From DQG towards DQG+T1+T2, one inequality at a time: singlet diaminocarbene (H₂NCNH₂), (6e, 6o)

The model geometry, chosen for the singlet, is planar C2v, with these bond lengths in Å: each C–N 1.34; N1–H1, N2–H3 1.02; N1–H2, N2–H4 1.01. Angles: N2–C–N1 113°, H1–N1–C 125°, H2–N1–C 119°. Dihedral: N2–C–N1–H1 0°. H is the Coulomb Hamiltonian of 6 electrons in the 6 natural orbitals of a ¹A₁ CASSCF/cc-pVDZ solution, with 9 inner orbitals (5 a₁, 1 a₂, 3 b₂) kept full. This finite model is defined by its integrals in double precision, and its lower bounds say nothing about the continuum.

Orbitals (C2v labels; main atomic weights):
1 (b₁): π(C–N); N 2p 74%, C 2p 26%
2 (a₁): σ(N1–H1, N2–H3); N 2p 46%, H1/H3 1s 42%
3 (b₂): σ(N1–H1, N2–H3); N 2p 47%, H1/H3 1s 36%
4 (a₁): σ*(N1–H1, N2–H3); H1/H3 1s 54%, N 2p 27%
5 (b₂): σ*(N1–H1, N2–H3); H1/H3 1s 60%, N 2p 24%
6 (b₁): π*(C–N); C 2p 65%, N 2p 24%, non-valence 11%

The determinant Φ with occupations |222000⟩ lies at −149.0628 hartree. E is H's lowest singlet eigenvalue, in millihartree (mEh) from there, and −E will be called the correlation energy. Starting from the DQG lower bound, how much does each short violated inequality of type T1 or T2 buy?

Energy bounds are rounded outwards (lower ones down, upper ones up). The gaps and percentages that follow come from the printed numbers.

⟨H⟩ is linear in the one- and two-electron density matrices (the moments), so its minimum under conditions that every state obeys is a lower bound, here certified in interval arithmetic. The minimizing moments are called the optimum. With annihilators a, occupations n = a†a and their total N, ⟨B†B⟩ ≥ 0 for any linear combination B of monomials aa (D), a†a† (Q) or a†a (G). For aaa (T1) or a†aa (T2), the three-electron terms cancel in ⟨B†B + BB†⟩ ≥ 0. The moments are spin-invariant, and obey the sum rules ⟨X(N − 6)⟩ = ⟨XS_z⟩ = 0 for X = 1 or a†a.

Full CI (55 ¹A₁ functions) gives a state Ψ with the leading weights |222000⟩ 0.977, |211110⟩ 0.0084, |022002⟩ 0.0046, |202200⟩ 0.0022, |220020⟩ 0.0022, |220200⟩ 0.0021 and occupations 1.989, 1.982, 1.982, 0.018, 0.018, 0.011. Ψ proves E ≤ −44.0951 and is numerically exact, so a lower bound's gap to that is its own slack. DQG gives E ≥ −45.468, a gap of 3.1% of the correlation energy, and DQG+T1+T2 gives E ≥ −44.1037 (0.020%, in 0.3 s). Each step below finds a few monomials that expose a violation in the last optimum, imposes the condition on all their combinations (a small block of its matrix), and minimizes again. Progress is given as a share of the way from DQG to DQG+T1+T2. Moments are uncertified, and those of the DQG optimum include the occupations 1.988, 1.982, 1.982, 0.019, 0.018, 0.012.

Step 1. The optimum violates T2 on orbitals 1 [π(C–N)], 3 [σ(N1–H1, N2–H3)], 5 [σ*(N1–H1, N2–H3)] and 6 [π*(C–N)]. Take B₁ = a†₃↓a₅↑a₁↑ and B₂ = a†₁↓a₆↑a₁↑ (braces are anticommutators).
rounded mean of | Ψ | DQG
{B₁†, B₁} = n₁↑(1−n₃↓)n₅↑ + (1−n₁↑)n₃↓(1−n₅↑) = n₃↓ − n₁↑n₃↓ + n₁↑n₅↑ − n₃↓n₅↑ | 0.0092 | 0.0087
{B₂†, B₂} = n₁↑(1−n₁↓)n₆↑ + (1−n₁↑)n₁↓(1−n₆↑) | 0.0002 | 0.0000
{B₁†, B₂} = −[n₁↑ + (1−n₁↑)]a†₁↓a†₅↑a₆↑a₃↓ = −a†₁↓a†₅↑a₆↑a₃↓ | 0.0012 | 0.0021
In the last column B₂ has a mean square of about zero, which by Cauchy–Schwarz leaves no room for such a cross term. For B = B₁ − 3B₂, ⟨B†B + BB†⟩ = 0.0087 + 9×0.0000 − 6×0.0021 = −0.0039, against 0.0038 in Ψ. Then E ≥ −45.384, up by 0.084, and 6.2% of the way.

Step 2. The optimum violates T2 on orbitals 2, 3 [σ(N1–H1, N2–H3)] and 4, 5 [σ*(N1–H1, N2–H3)]. Take B₁ = a†₄↓a₃↑a₂↑ and B₂ = a†₃↓a₅↑a₃↑.
rounded mean of | Ψ | after step 1
{B₁†, B₁} = n₂↑n₃↑(1−n₄↓) + (1−n₂↑)(1−n₃↑)n₄↓ = n₄↓ + n₂↑n₃↑ − n₂↑n₄↓ − n₃↑n₄↓ | 0.9819 | 0.9937
{B₂†, B₂} = n₃↑(1−n₃↓)n₅↑ + (1−n₃↑)n₃↓(1−n₅↑) | 0.0041 | 0.0008
{B₁†, B₂} = −[n₃↑ + (1−n₃↑)]a†₂↑a†₃↓a₅↑a₄↓ = −a†₂↑a†₃↓a₅↑a₄↓ | 0.0447 | 0.0447
In the last column the cross term's size exceeds the Cauchy–Schwarz limit √(0.9937×0.0008) = 0.0282. For B = B₁ − 15B₂, ⟨B†B + BB†⟩ = 0.9937 + 225×0.0008 − 30×0.0447 = −0.1673, against 0.5634 in Ψ. Then E ≥ −45.377, up by 0.007, and 6.7% of the way.

Step 3. The optimum violates T2 on orbitals 1 [π(C–N)], 2 [σ(N1–H1, N2–H3)], 4 [σ*(N1–H1, N2–H3)] and 6 [π*(C–N)]. Take B₁ = a†₄↓a₆↑a₂↑ and B₂ = a†₆↓a₆↑a₁↑.
rounded mean of | Ψ | after step 2
{B₁†, B₁} = n₂↑(1−n₄↓)n₆↑ + (1−n₂↑)n₄↓(1−n₆↑) = n₄↓ − n₂↑n₄↓ + n₂↑n₆↑ − n₄↓n₆↑ | 0.0093 | 0.0103
{B₂†, B₂} = n₁↑n₆↑(1−n₆↓) + (1−n₁↑)(1−n₆↑)n₆↓ | 0.0002 | −0.0001
{B₁†, B₂} = −[n₆↑ + (1−n₆↑)]a†₂↑a†₆↓a₄↓a₁↑ = −a†₂↑a†₆↓a₄↓a₁↑ | −0.0012 | −0.0026
The last column's −0.0001 for B₂ is already impossible, and the cross term makes it worse. For B = B₁ + 3B₂, ⟨B†B + BB†⟩ = 0.0103 − 9×0.0001 − 6×0.0026 = −0.0062, against 0.0039 in Ψ. Then E ≥ −45.091, up by 0.286, and 28% of the way.

Step 4. The optimum violates T2 on orbitals 2, 3 [σ(N1–H1, N2–H3)] and 4, 5 [σ*(N1–H1, N2–H3)]. Take B₁ = a†₅↓a₃↑a₂↑ and B₂ = a†₂↓a₄↑a₂↑.
rounded mean of | Ψ | after step 3
{B₁†, B₁} = n₂↑n₃↑(1−n₅↓) + (1−n₂↑)(1−n₃↑)n₅↓ = n₅↓ + n₂↑n₃↑ − n₂↑n₅↓ − n₃↑n₅↓ | 0.9819 | 0.9914
{B₂†, B₂} = n₂↑(1−n₂↓)n₄↑ + (1−n₂↑)n₂↓(1−n₄↑) | 0.0041 | 0.0013
{B₁†, B₂} = [n₂↑ + (1−n₂↑)]a†₂↓a†₃↑a₅↓a₄↑ = a†₂↓a†₃↑a₅↓a₄↑ | −0.0447 | −0.0445
In the last column the cross term's size exceeds the Cauchy–Schwarz limit √(0.9914×0.0013) = 0.0359. For B = B₁ + 17B₂, ⟨B†B + BB†⟩ = 0.9914 + 289×0.0013 − 34×0.0445 = −0.1459, against 0.6470 in Ψ. Then E ≥ −45.086, up by 0.005, and 28% of the way.

Step 5. The optimum violates T1 on orbitals 1 [π(C–N)], 3 [σ(N1–H1, N2–H3)] and 6 [π*(C–N)]. Take B₁ = a₆↑a₃↓a₃↑ and B₂ = a₆↑a₁↓a₁↑.
rounded mean of | Ψ | after step 4
{B₁†, B₁} = n₃↑n₃↓n₆↑ + (1−n₃↑)(1−n₃↓)(1−n₆↑) = 1 − n₃↑ − n₃↓ − n₆↑ + n₃↑n₃↓ + n₃↑n₆↑ + n₃↓n₆↑ | 0.0094 | 0.0108
{B₂†, B₂} = n₁↑n₁↓n₆↑ + (1−n₁↑)(1−n₁↓)(1−n₆↑) | 0.0001 | 0.0000
{B₁†, B₂} = [n₆↑ + (1−n₆↑)]a†₃↑a†₃↓a₁↓a₁↑ = a†₃↑a†₃↓a₁↓a₁↑ | 0.0006 | 0.0022
In the last column B₂ has a mean square of about zero, which by Cauchy–Schwarz leaves no room for such a cross term. For B = B₁ − 4B₂, ⟨B†B + BB†⟩ = 0.0108 + 16×0.0000 − 8×0.0022 = −0.0068, against 0.0062 in Ψ. Then E ≥ −45.026, up by 0.060, and 32% of the way.

Step 6. The optimum violates T2 on orbitals 1 [π(C–N)], 2 [σ(N1–H1, N2–H3)] and 6 [π*(C–N)]. Take B₁ = a†₁↓a₆↑a₂↑ and B₂ = a†₂↓a₆↑a₁↑.
rounded mean of | Ψ | after step 5
{B₁†, B₁} = (1−n₁↓)n₂↑n₆↑ + n₁↓(1−n₂↑)(1−n₆↑) = n₁↓ − n₁↓n₂↑ − n₁↓n₆↑ + n₂↑n₆↑ | 0.0131 | 0.0134
{B₂†, B₂} = n₁↑(1−n₂↓)n₆↑ + (1−n₁↑)n₂↓(1−n₆↑) | 0.0001 | 0.0000
{B₁†, B₂} = −[n₆↑ + (1−n₆↑)]a†₂↑a†₂↓a₁↓a₁↑ = −a†₂↑a†₂↓a₁↓a₁↑ | −0.0005 | −0.0026
In the last column B₂ has a mean square of about zero, which by Cauchy–Schwarz leaves no room for such a cross term. For B = B₁ + 4B₂, ⟨B†B + BB†⟩ = 0.0134 + 16×0.0000 − 8×0.0026 = −0.0074, against 0.0107 in Ψ. Then E ≥ −44.987, up by 0.039, and 35% of the way.

Step 7. The optimum violates T1 on orbitals 1 [π(C–N)], 4 [σ*(N1–H1, N2–H3)] and 6 [π*(C–N)]. Take B₁ = a₄↓a₄↑a₁↑ and B₂ = a₆↓a₆↑a₁↑.
rounded mean of | Ψ | after step 6
{B₁†, B₁} = n₁↑n₄↑n₄↓ + (1−n₁↑)(1−n₄↑)(1−n₄↓) = 1 − n₁↑ − n₄↑ − n₄↓ + n₁↑n₄↑ + n₁↑n₄↓ + n₄↑n₄↓ | 0.0094 | 0.0115
{B₂†, B₂} = n₁↑n₆↑n₆↓ + (1−n₁↑)(1−n₆↑)(1−n₆↓) | 0.0001 | −0.0001
{B₁†, B₂} = [n₁↑ + (1−n₁↑)]a†₄↑a†₄↓a₆↓a₆↑ = a†₄↑a†₄↓a₆↓a₆↑ | 0.0006 | 0.0020
The last column's −0.0001 for B₂ is already impossible, and the cross term makes it worse. For B = B₁ − 4B₂, ⟨B†B + BB†⟩ = 0.0115 − 16×0.0001 − 8×0.0020 = −0.0061, against 0.0062 in Ψ. Then E ≥ −44.905, up by 0.082, and 41% of the way.

Step 8. The optimum violates T1 on orbitals 2, 3 [σ(N1–H1, N2–H3)] and 5 [σ*(N1–H1, N2–H3)]. Take B₁ = a₃↑a₂↓a₂↑ and B₂ = a₅↓a₅↑a₃↑.
rounded mean of | Ψ | after step 7
{B₁†, B₁} = n₂↑n₂↓n₃↑ + (1−n₂↑)(1−n₂↓)(1−n₃↑) = 1 − n₂↑ − n₂↓ − n₃↑ + n₂↑n₂↓ + n₂↑n₃↑ + n₂↓n₃↑ | 0.9819 | 0.9905
{B₂†, B₂} = n₃↑n₅↑n₅↓ + (1−n₃↑)(1−n₅↑)(1−n₅↓) | 0.0041 | 0.0013
{B₁†, B₂} = [n₃↑ + (1−n₃↑)]a†₂↑a†₂↓a₅↓a₅↑ = a†₂↑a†₂↓a₅↓a₅↑ | −0.0439 | −0.0439
In the last column the cross term's size exceeds the Cauchy–Schwarz limit √(0.9905×0.0013) = 0.0359. For B = B₁ + 17B₂, ⟨B†B + BB†⟩ = 0.9905 + 289×0.0013 − 34×0.0439 = −0.1264, against 0.6742 in Ψ. Then E ≥ −44.894, up by 0.011, and 42% of the way.

Some later steps, taken in the same way:
step | type | the block's lowest eigenvalue | E ≥ | of the way | gap over −E
10 | T1 | −0.00043 | −44.873 | 44% | 1.8%
15 | T1 | −0.00035 | −44.578 | 65% | 1.1%
20 | T1 | −0.00022 | −44.558 | 67% | 1.0%
30 | T1 | −0.00016 | −44.333 | 83% | 0.54%
40 | T1 | −0.000058 | −44.269 | 88% | 0.39%

At step 10, withdrawing the block of step 1, 2, 3, 4, 5, 6, 7 or 8 would cost 0.253, 0.005, 0.238, 0.007, 0.108, 0.009, 0.105 or under 0.001 mEh. After step 40, the whole matrices still have an eigenvalue of −0.00035 in T1 and −0.00085 in T2.